Weighted clusters for the spin-1/2 Heisenberg model on a 1/3-depleted triangular lattice, J = (1, 1, 1, 1)

Spins 1/2 sit on an infinite triangular lattice with 1/3 of its sites removed. Its 2D cell has eight sites (A1 to A4, B1 to B4), and B3(0,1) is B3 shifted by (0,1) cells. Each cell's 14 bonds form four symmetry classes:
class 1, J₁ = 1: A1–B2, A2–B4, A3–B1, A4–B3 (making dimers)
class 2, J₂ = 1: A1–A3, A2–A4 (making dimers)
class 3, J₃ = 1: A1–B1, A2–B3, A3–B2, A4–B4 (making dimers)
class 4, J₄ = 1: A1–B3(0,1), A2–B1, A3–B4(1,0), A4–B2(−1,−1) (making dimers)
H = Σ J Sᵢ·Sⱼ counts each bond once, with ħ = 1. Bound the ground-state energy per site, e.

Bounds are rounded outwards (lower ones down, upper ones up), and a tiny safety margin can shift even round values. Unless stated otherwise, gaps and percentages come from the printed numbers.

Let c₁, c₂, c₃, c₄ be the means of ⟨S·S⟩ over each class. Then e = 0.5 c₁ + 0.25 c₂ + 0.5 c₃ + 0.5 c₄. Adding angular momenta shows c₁ + c₃ + c₄ ≥ −5/4 on a three-arm star (A1, B1, B2, B3(0,1)) and c₁ + c₂ + c₃ + c₄ ≥ −3/2 on a four-arm star (A1, A3, B1, B2, B3(0,1)). Multiplying by 0.25 and 0.25 and summing gives e ≥ −0.6875.

Any state bounds e from above. These repeat a unit along the given cell vectors, perhaps with commuting or disjoint gates on top, so that interval arithmetic can evaluate them on the infinite lattice.
optimized unit | repeated by | e ≤
eight unentangled spins | (1,0) (0,1) | −0.3125 + 10⁻⁶
eight spins with 14 commuting gates exp(−iθSᶻSᶻ), one a bond, in local axes | (1,0) (0,1) | −0.4665
one 16-site cluster | (1,1) (1,−1) | −0.4708
one 16-site cluster joined by four 4-site gates | (1,1) (1,−1) | −0.4945

For Anderson's cluster bound, spread one cell's total couplings, 4 for c₁, 2 for c₂, 4 for c₃ and 4 for c₄, over the matching terms in a cluster, to make an operator W. Averaged over its symmetry copies, ⟨W⟩ = 8e in the ground state, so e ≥ λ/8 for its lowest eigenvalue λ. The weights can be tuned, and other terms added with weights that cancel over equivalent places, since neither changes that average. These are six of 47 clusters tried with tuned weights, each the best trade-off of bound and simplicity in its size range, except III, picked as a weaker contrast:
I, a class-2 bond with two of its four neighbours and two further sites: A1, A3, B1, B2, A2, A4(1,1)
II, A1 with its four neighbours and three further sites: A1, A3, B1, B2, B3(0,1), A4(0,1), A2(0,1), A4(1,1)
III, an octagon with two of its eight neighbours: A1, B1, A2, B4, A3(−1,0), B2(−1,0), A4(0,1), B3(0,1), A3, A1(−1,0)
IV, A1 with its four neighbours and six further sites: A1, A3, B1, B2, B3(0,1), A4(0,1), A2(0,1), A4(1,1), A2, B4(1,0), B4(0,1)
V, A1 with its four neighbours and eight further sites: A1, A3, B1, B2, B3(0,1), A4(0,1), A2(0,1), A4(1,1), A2, B4(1,0), B4(0,1), A2(1,0), A4(1,0)
VI, a class-2 bond with its four neighbours and eight further sites: A1, A3, B1, B2, B3(0,1), B4(1,0), A2(1,0), A4(0,1), A2(0,1), A4(1,0), A2, A4(1,1), B3(1,0), B4(0,1)

The table has certified lower bounds on e, with the number of free weights in brackets. The gap is from a row's best bound to the best trial state's energy, relative to that energy's magnitude, 0.4945.
cluster | sites | bonds by class | equal weights | tuned weights | added pair terms | added four-site terms | gap | seconds
I | 6 | 2+1+2+2 | −0.5626 | none free | none free | none free | 14% | <0.1
II | 8 | 3+2+3+2 | −0.6252 | −0.5434 (6) | −0.5414 (8) | −0.5408 (11) | 9.4% | 0.2
III | 10 | 4+2+2+4 | −0.6113 | −0.5593 (2) | −0.5586 (3) | none free | 13% | 0.3
IV | 11 | 4+2+4+4 | −0.5887 | −0.5308 (10) | −0.5251 (22) | not run | 6.2% | 1
V | 13 | 5+3+5+4 | −0.5944 | −0.5255 (13) | −0.5227 (40) | not run | 5.7% | 12
VI | 14 | 6+3+6+4 | −0.5926 | −0.5254 (6) | −0.5224 (10) | not run | 5.6% | 3
On VI, tuned weights close 69% of the gap from −0.5926 and added pair terms 3.1%. The 8 sites of II beat the 10 of III by 0.0178.

Number the sites of V from 1 to 13. Each row's terms share its weight evenly.
for | terms | equal weight | mean in a ground state of that W | tuned weight
c₁ | 1–4 | 0.8 | −0.230 | 1.35
c₁ | 2–3 | 0.8 | −0.145 | 1.33
c₁ | 5–6 | 0.8 | −0.395 | 0.66
c₁ | 7–11 | 0.8 | −0.494 | 0.03
c₁ | 10–12 | 0.8 | 0.000 | 0.63
c₂ | 1–2 | 2/3 | −0.015 | 1.35
c₂ | 6–7 | 2/3 | 0.250 | 0.34
c₂ | 12–13 | 2/3 | −0.750 | 0.31
c₃ | 1–3 | 0.8 | −0.230 | 1.35
c₃ | 2–4 | 0.8 | −0.145 | 1.33
c₃ | 5–7 | 0.8 | −0.395 | 0.66
c₃ | 6–11 | 0.8 | −0.494 | 0.03
c₃ | 10–13 | 0.8 | 0.000 | 0.63
c₄ | 1–5 | 1 | −0.396 | 1.3
c₄ | 2–10 | 1 | −0.692 | 1.26
c₄ | 3–9 | 1 | −0.651 | 0.72
c₄ | 4–8 | 1 | −0.651 | 0.72
Equal weights let c₂ be −0.750 on 12–13 but 0.250 on the equivalent 6–7. Tuning gives these two terms the weights 0.31 and 0.34, and both means become 0.143 in a mixture of the tuned W's lowest states. For total Sᶻ = 1/2, 3/2, 5/2, 7/2, 9/2, W's lowest levels are −4.2038, −4.2038, −4.1698, −3.2496, −2.2428, and no other sector goes below the least of them. With these rounded weights, interval Cholesky factorization proves W ≥ −4.2038, so e ≥ −0.5255.

That optimum still tells apart operators that the lattice makes equivalent. Added terms equalize the sets (a), (b) and (c) in turn, each the best of up to four tried, using eight of the 27 further free weights.
set | added terms | mean just before its turn | weight
(a) | S·S on 1–7 | 0.171 | −0.58
(a) | S·S on 1–9 | 0.187 | 0.53
(a) | S·S on 2–8 | 0.188 | 0.51
(a) | S·S on 2–13 | 0.171 | −0.46
(b) | S·S on 1–6 | 0.163 | −0.58
(b) | S·S on 1–8 | 0.187 | 0.48
(b) | S·S on 2–9 | 0.187 | 0.56
(b) | S·S on 2–12 | 0.163 | −0.46
(c) | S·S on 1–11 | −0.182 | −0.15
(c) | S·S on 3–8 | −0.146 | 0.06
(c) | S·S on 4–9 | −0.146 | 0.09
The 17 earlier weights are now 1.62, 1.65, 0.36, 0.05, 0.32, 1.32, 0.38, 0.3, 1.65, 1.62, 0.36, 0.05, 0.32, 0.91, 0.9, 1.11, 1.08. With this rounding, W ≥ −4.1875, so e ≥ −0.5235, a gain of 0.002. With unrounded weights, the three steps bring 21%, 63% and 16% of the gain. The table's −0.5227 comes from a separate certificate, with all 40 free weights tuned to seven decimals.

The best lower bound is the table's entry for VI with added pair terms, whose certificate isn't printed. So −0.5224 ≤ e ≤ −0.4945, which is 0.1820 to 0.2099 below the unentangled state's −0.3125. Diagonalizing 16 sites with periods (1,1) (1,−1) gives an uncertified −0.5151.
uncertified mean | optimum of cluster VI | best trial state | difference × coefficient in e
c₁ | −0.3463 | −0.3584 | −0.0061
c₂ | 0.1418 | 0.1841 | 0.0106
c₃ | −0.3457 | −0.3584 | −0.0064
c₄ | −0.4235 | −0.3643 | 0.0296
The last column adds up to 0.0277, which differs from cluster VI's gap of 0.0279 owing to rounding.

Retuning cluster V, without added terms, at other values of J₄ gives these bounds, beside its uncertified means:
J₄ | e ≥ | c₁ | c₂ | c₃ | c₄
0.25 | −0.4411 | −0.50 | 0.25 | −0.50 | −0.06
0.5 | −0.4542 | −0.48 | 0.24 | −0.48 | −0.15
0.75 | −0.4813 | −0.43 | 0.21 | −0.43 | −0.28
1.25 | −0.5855 | −0.27 | 0.07 | −0.27 | −0.53
1.5 | −0.6572 | −0.20 | −0.01 | −0.20 | −0.61
2 | −0.8186 | −0.13 | −0.06 | −0.13 | −0.67
Used as a trial state at another J₄, the original ground state has energy e + (0.5 c₄)(J₄ − 1), which can't be below that row's bound. Since e ≤ −0.4945, J₄ = 2 gives c₄ ≥ (−0.8186 + 0.4945)/0.5 ≥ −0.649 and J₄ = 0.5 gives c₄ ≤ (−0.4542 + 0.4945)/(−0.25) ≤ −0.161.